First hole band in a continuum model of MoSe₂/WS₂ at 3°

Take a moiré period of 5.0 nm and a mass of 0.6 mₑ, rounded so that a wave p = (h, j), in reciprocal vectors 60° apart, costs 134|p|² = 134(h² + hj + j²) meV. Summing over g = (1, 0), (−1, 1), (0, −1), and with illustrative couplings, one valley's holes see −16 Σ cos(g·r + 95°). K is (1/3, 1/3). With bands E₁(k) ≤ E₂(k) ≤ …, bound the first one's width W and the gap Δ = min E₂ − max E₁.

Bounds not marked as approximate are rounded outwards (lower ones down, upper ones up), scaled squared distances up and margins down. Percentages and bounds on W and Δ come from the printed numbers.

The potential is at least −43.6, so H ≥ 134|p|² − 43.6. Using that on the waves beyond a cutoff, in the Schur complement, gives a lower matrix to set against Ritz's. At Γ and ±K, combine each wave with its turns by 120°, which takes (1, 0) to (−1, 1), and by 240°, weighted by 1, ωᵐ and ω²ᵐ, with ω = exp(2πi/3). H conserves this rotation index m, and the waves with |p|² ≤ 1/3 give these small matrices:

k | m | diagonal entry | lowest level ≤ | with more waves
Γ | 0 | 0 | 0 | [−3.0, −2.9]
Γ | 1 | – | – | [125.3, 125.4]
Γ | 2 | – | – | [125.3, 125.4]
K | 0 | 134/3 − 16 cos 95° ≈ 46.06 | 46.1 | [45.5, 45.6]
K | 1 | 134/3 − 16 cos 215° ≈ 57.77 | 57.8 | [55.8, 55.9]
K | 2 | 134/3 − 16 cos 335° ≈ 30.17 | 30.2 | [28.2, 28.3]

Time reversal gives −K the levels of K, with m = 1 and 2 exchanged. In the whole zone |k| ≤ 1/√3, and one lower matrix serves for all levels below 121 if the omitted waves lie higher:

waves | omitted waves at least | upper − lower for E₁ and E₂ at the corners
13 | 134(√4 − 1/√3)² − 43.6 ≈ 228 | up to about 0.68
19 | 134(√7 − 1/√3)² − 43.6 ≈ 530 | up to about 0.0022

The symmetry k → −k, the rotations and a mirror with complex conjugation leave 1/12 of the zone, a triangle with corners Γ = (0, 0), M = (1/2, 0) and K = (1/3, 1/3). Cut it into cells, and let μ ≤ E₁ be the lower matrix's least eigenvalue. For any point c, μ − 134|k − c|² is concave in k, so its least value at the corners bounds the whole cell. With rounded entries, four triangles give E₁ ≥ −3.1:

corners | μ there | c | 134 × squared distance to c | least difference
Γ, (1/4, 0), (1/12, 1/12) | −3.0, 4.9, −0.3 | (0.01, 0) | 0.1, 7.8, 2.5 | −3.1
(1/12, 1/12), (1/4, 0), (1/6, 1/6) | −0.3, 4.9, 7.5 | (1/12, 1/12) | 0, 2.8, 2.8 | −0.3
(1/6, 1/6), M, K | 7.5, 22.2, 28.2 | (1/6, 1/6) | 0, 11.2, 11.2 | 7.5
(1/4, 0), M, (1/6, 1/6) | 4.9, 22.2, 7.5 | (0.25, 0.01) | 0.1, 8.1, 2.5 | 4.8

From above, freeze each cell's lowest state at its centre. Its energy is convex in k, so the corners prove E₁ ≤ 34.3:

corners | frozen state's energy there
Γ, M, (1/6, 1/6) | −2.1, 28.9, 7.7
(1/6, 1/6), (1/3, 1/12), (1/4, 1/4) | 7.9, 15.2, 20.1
(1/4, 1/4), (1/3, 1/12), K | 20.0, 16.2, 34.3
(1/3, 1/12), M, K | 17.7, 24.0, 33.3

E₂ is bounded from below like E₁, after adding to the lower matrix a large multiple of the projector on the centre's lowest state, which has rank one. Conversely, E₁ ≤ −2.9458 at Γ, E₁ ≥ 28.2468 at K and E₂ ≤ 39.3693 at M, so Δ ≤ 11.1225 and W ≥ 31.1926. The slack is the distance to that, as a share of it. Now bisect the worst cell repeatedly, each half keeping its parent's bound if that is better. Here the corner values and distances aren't rounded.

triangles, at most | min E₁ ≥ | max E₁ ≤ | min E₂ ≥ | W ≤ | slack | time
4 | −3.0 | 34.3 | 34.7 | 37.3 | 20% | 78 ms
16 | −2.96 | 28.54 | 39.13 | 31.50 | 0.99% | 0.2 s
64 | −2.9527 | 28.2484 | 39.3682 | 31.2011 | 0.027% | 0.99 s

So 31.1926 ≤ W ≤ 31.2011 and 11.1198 ≤ Δ ≤ 11.1225 meV. The band is isolated, with Δ/W ≥ 0.35, and has m = 0, 2 and 1 at Γ, K and −K.

As the amplitude varies from its 16 meV, these are the lowest state's m and the least margin by which it lies below the next:

amplitude | Γ | K | −K
2 | 0, by 132 | 2, by 2.0 | 1, by 2.0
6 | 0, by 128 | 2, by 6.1 | 1, by 6.1
20 | 0, by 120 | 2, by 22 | 1, by 22
60 | 0, by 135 | 2, by 73 | 1, by 73